The spin of four strongly repelling electrons on a 2×6 ladder

The 12 sites have one orbital each, and the 16 bonds are 1–2–3–4–5–6, 7–8–9–10–11–12, 1–7, 2–8, 3–9, 4–10, 5–11 and 6–12. The Hamiltonian is H = −t Σ hᵢⱼ + U Σ nᵢ↑nᵢ↓, where hᵢⱼ = Σσ (c†ᵢσ cⱼσ + h.c.) hops along a bond. Here t = 1, so energies are in units of t.

This finite Hubbard model holds four electrons, and E(S) is its lowest energy with total spin S. Which spin does the ground state have at large U, and from which U on can that be proved?

Each U that suffices for the proof is rounded up, as are bounds marked ≤. Ratios come from the printed numbers.

The one-electron levels are ±2.80194, ±2.24698, ±1.44504, ±0.80194, ±0.55496 and ±0.24698. The fully polarized state fills the lowest four, for an energy of −7.2959 at any U. Let T be the hopping, P project on states with no doubly occupied site, and Q = 1 − P. At U = ∞ only PTP is left.

S | multiplets in P | in Q | lowest of T | lowest of PTP
0 | 990 | 726 | −10.0978 | −8.2619
1 | 1485 | 660 | −9.2959 | −7.9577
2 | 495 | 0 | −7.2959 | −7.2959

The singlet wins at U = ∞, and since that state feels no repulsion, its energy E* ≈ −8.2619 is an upper bound at every U. For another spin, let γ be the height of PTP above E*, and κ the depth of T below E*, so that Q(H − E*)Q ≥ U − κ. With B = QTP, the Schur complement shows that this spin lies above E* once U > κ + ‖B(PTP − E*)⁻¹B†‖, and more crudely once U > κ + ‖B‖²/γ. For S = 1 the crude value is about 1.0340 + 13.30/0.3042. Keeping all of QHQ gives the exact U at which the spin passes E*. Each value is rounded up and verified (6.0 s in all), and covers every larger U. S = 2 has no states in Q, and stays above E*.

S | κ | γ | ‖B‖² | U that suffices: crude | with the resolvent | with all of QHQ
1 | 1.0340 | 0.3042 | 13.30 | 44.8 | 19.7 | 14.6

So the ground state is a singlet for every U ≥ 14.6. The crude test asks for 3.1 times that, and the resolvent for 1.35 times. The singlet's own energy is lower at finite U, and an upper bound found at one U holds for all smaller U. Using it in place of E* extends the proof a step at a time.

from U | E(0) ≤ | first other spin to reach it | proved down to U
14.6 | −8.6749 | 1 | 4.08
4.08 | −9.2355 | 1 | 0.26
0.26 | −10.0085 | none | 0

Together these prove S = 0 for all U ≥ 0. Uncertified values of E(S) − E*, for the spins that depend on U, are:

U | S = 0 | S = 1
0.5 | −1.670 | −0.917
1 | −1.528 | −0.816
2 | −1.297 | −0.649
5 | −0.874 | −0.340
10 | −0.555 | −0.104
20 | −0.317 | 0.071
50 | −0.138 | 0.203

Other electron numbers N < 12 go the same way, where no spin has over 2600 multiplets. Each other spin listed has no states in Q, and so stays above E* at every U.

N | E* | other S | κ | γ
2 | −5.1808 (S = 0) | 1 | −0.1319 | 0.1319
3 | −6.9534 (S = 1/2) | 3/2 | −0.4594 | 0.4594